Magnetization steps of spins 1 on a polyhedron of 26 triangles and 3 quadrilaterals

All 18 sites have spin s = 1. H = Σ J Sᵢ·Sⱼ over 45 bonds:
J = 1 on the path 1–2–…–18, 1–3, 1–12, 1–18, 2–4, 2–5, 2–18, 3–7, 3–12, 4–7, 5–9, 5–15, 5–18, 6–8, 6–9, 7–11, 7–12, 8–10, 8–11, 9–15, 10–15, 11–13, 11–14, 12–17, 13–16, 13–17, 14–16, 15–18, 16–18
Bound the lowest energy E(S) of each total spin. With M the total Sᶻ, which M are provably the ground state's in H − hM?

Bounds on E(S) are rounded outwards (lower ones down, upper ones up), and the largest ε is rounded up. Gaps come from the printed bounds.

The polarized state has E(18) = 45×1 = 45. A magnon Σ uᵢS⁻ᵢ lowers this by ε if εuᵢ = Σⱼ J sⱼ(uᵢ − uⱼ). Here Σⱼ J sⱼ is 4 on {1,4,6,10,14,17}, 5 on {2,3,8,9,13,16} and 6 on {5,7,11,12,15,18}, which leads to ε(ε − 4)(ε − 6)⁴(ε² − 10ε + 20)(ε² − 13ε + 41)²(ε³ − 13ε² + 45ε − 42)² = 0. The largest ε is the top root of ε³ − 13ε² + 45ε − 42, just under 8.0673 (2-fold). With each spin split into 2s spins 1/2, magnons are bosons whose hard cores and SᶻSᶻ repulsion (J > 0) only raise the energy, so E(18 − k) ≥ 45 − 8.0673k, and ε is the saturation field.

For S = 12, split H − 6M into solvable pieces and their symmetry images, whose minima add up to a lower bound. S(A) sums the spins on the sites A, and a ⊗ b → c gives the sizes of two spins and of their sum. M′ is a piece's own M:
  0.2 S₂·S₃ − 0.4M′ is least at 1 ⊗ 1 → 1: 0.2×(−1) − 0.4×1 = −0.6; likewise S₈·S₉ and S₁₃·S₁₆
  0.4 S₅·S(4,6) − 1.2M′ is least at 1 ⊗ 2 → 2: 0.4×(−1) − 1.2×2 = −2.8; likewise S₇·S(4,6), S₁₁·S(10,14), S₁₂·S(1,17), S₁₅·S(10,14) and S₁₈·S(1,17)
  0.2 S(1,2,3)² − 1.2M′ is least at spin 2: 0.2×6 − 1.2×2 = −1.2; likewise S(2,3,4)², S(6,8,9)², S(8,9,10)², S(13,14,16)² and S(13,16,17)²
  0.3 S(1,2,18)² − 1.2M′ is least at spin 1: 0.3×2 − 1.2×1 = −0.6 [12 images]
  0.2 S(2,5,18)² − 0.8M′ is least at spin 1: 0.2×2 − 0.8×1 = −0.4; likewise S(3,7,12)², S(5,9,15)², S(7,8,11)², S(11,12,13)² and S(15,16,18)²
  0.3 S(5,15,18)² − 0.8M′ is least at spin 1: 0.3×2 − 0.8×1 = −0.2; likewise S(7,11,12)²
Bonds in several pieces get their full J: 0.6 + 0.4 = 1 on 1–2, 1–12, 2–5, 5–15; 2×0.4 + 0.2 = 1 on 2–3 (and bonds equivalent by symmetry). The pieces' fields total 5×1.2 = 6 on 1, 4, 6, 10, 14, 17; 4×1.2 + 0.8 + 0.4 = 6 on 2, 3, 8, 9, 13, 16; 3×1.2 + 3×0.8 = 6 on 5, 7, 11, 12, 15, 18. Subtract the squares' s(s+1) terms, 39.6. The sum is −3×0.6 − 6×2.8 − 6×1.2 − 12×0.6 − 6×0.4 − 2×0.2 − 39.6 = −75.4, so at M = S, E(S) ≥ −75.4 + 6S.

A moment bound minimizes ⟨H⟩ requiring only ⟨O†O⟩ ≥ 0 for spin polynomials O of a given degree, and that S² acts as S(S+1) in the moments used. From degree 2 it also uses two facts about a sector's lowest state: ⟨[H, Sᵢ·Sⱼ×Sₖ]⟩ = 0, and ⟨[O, [H, O]]⟩ ≥ 0 for O = Σ c Sᵢ·Sⱼ. At S = 12 the sizes are 20 (<0.1 s) and 1096 (6 s) moments. Certified bounds on E(S), with the pieces retuned for each S:
S | multiplets | magnons ≥ | pieces ≥ | degree 1 ≥ | degree 2 ≥ | trial ≤
17 | 17 | 36.932 | 36.250 | 17.258 | 36.543 | 36.933
16 | 153 | 28.865 | 27.500 | 10.490 | 28.642 | 29.224
15 | 951 | 20.798 | 19.071 | 4.156 | 21.289 | 22.083
14 | 4539 | 12.730 | 11.285 | −1.743 | 14.477 | 15.497
13 | 17,595 | 4.663 | 3.800 | −7.211 | 8.199 | 9.436
12 | 57,324 | −3.404 | −3.400 | −12.249 | 2.449 | 3.872
11 | 160,548 | −11.472 | −9.400 | −16.858 | −2.783 | −1.112
10 | 392,598 | −19.539 | −15.200 | −21.042 | −7.512 | −5.640
9 | 847,382 | −27.606 | −20.000 | −24.803 | −11.757 | −9.737
8 | 1,626,322 | −35.673 | −24.667 | −28.146 | −15.535 | −13.441
7 | 2,787,966 | −43.741 | −29.250 | −31.075 | −18.857 | −16.772
6 | 4,276,350 | −51.808 | −33.750 | −33.596 | −21.729 | −19.680
5 | 5,860,206 | −59.875 | −37.125 | −35.717 | −24.157 | −22.136
4 | 7,131,024 | −67.943 | −39.600 | −37.448 | −26.143 | −24.181
3 | 7,596,144 | −76.010 | −42.000 | −38.800 | −27.690 | −25.849
2 | 6,857,307 | −84.077 | −44.000 | −39.791 | −28.805 | −26.963
1 | 4,805,595 | −92.145 | −46.000 | −40.436 | −29.501 | −27.826
0 | 1,730,787 | −100.212 | −48.000 | −40.753 | −29.802 | −28.442

Relative to the spectrum's width, about 45 + 28.442 = 73.442, the worst gaps to the trial energies are 97.7% for magnons (at S = 0), 27% for pieces (at S = 0), 27% for degree 1 (at S = 17) and 2.9% for degree 2 (at S = 8).

M = S is lowest wherever its trial energy − hS is below the lower bound − hS′ of every other spin S′. That proves no step below saturation.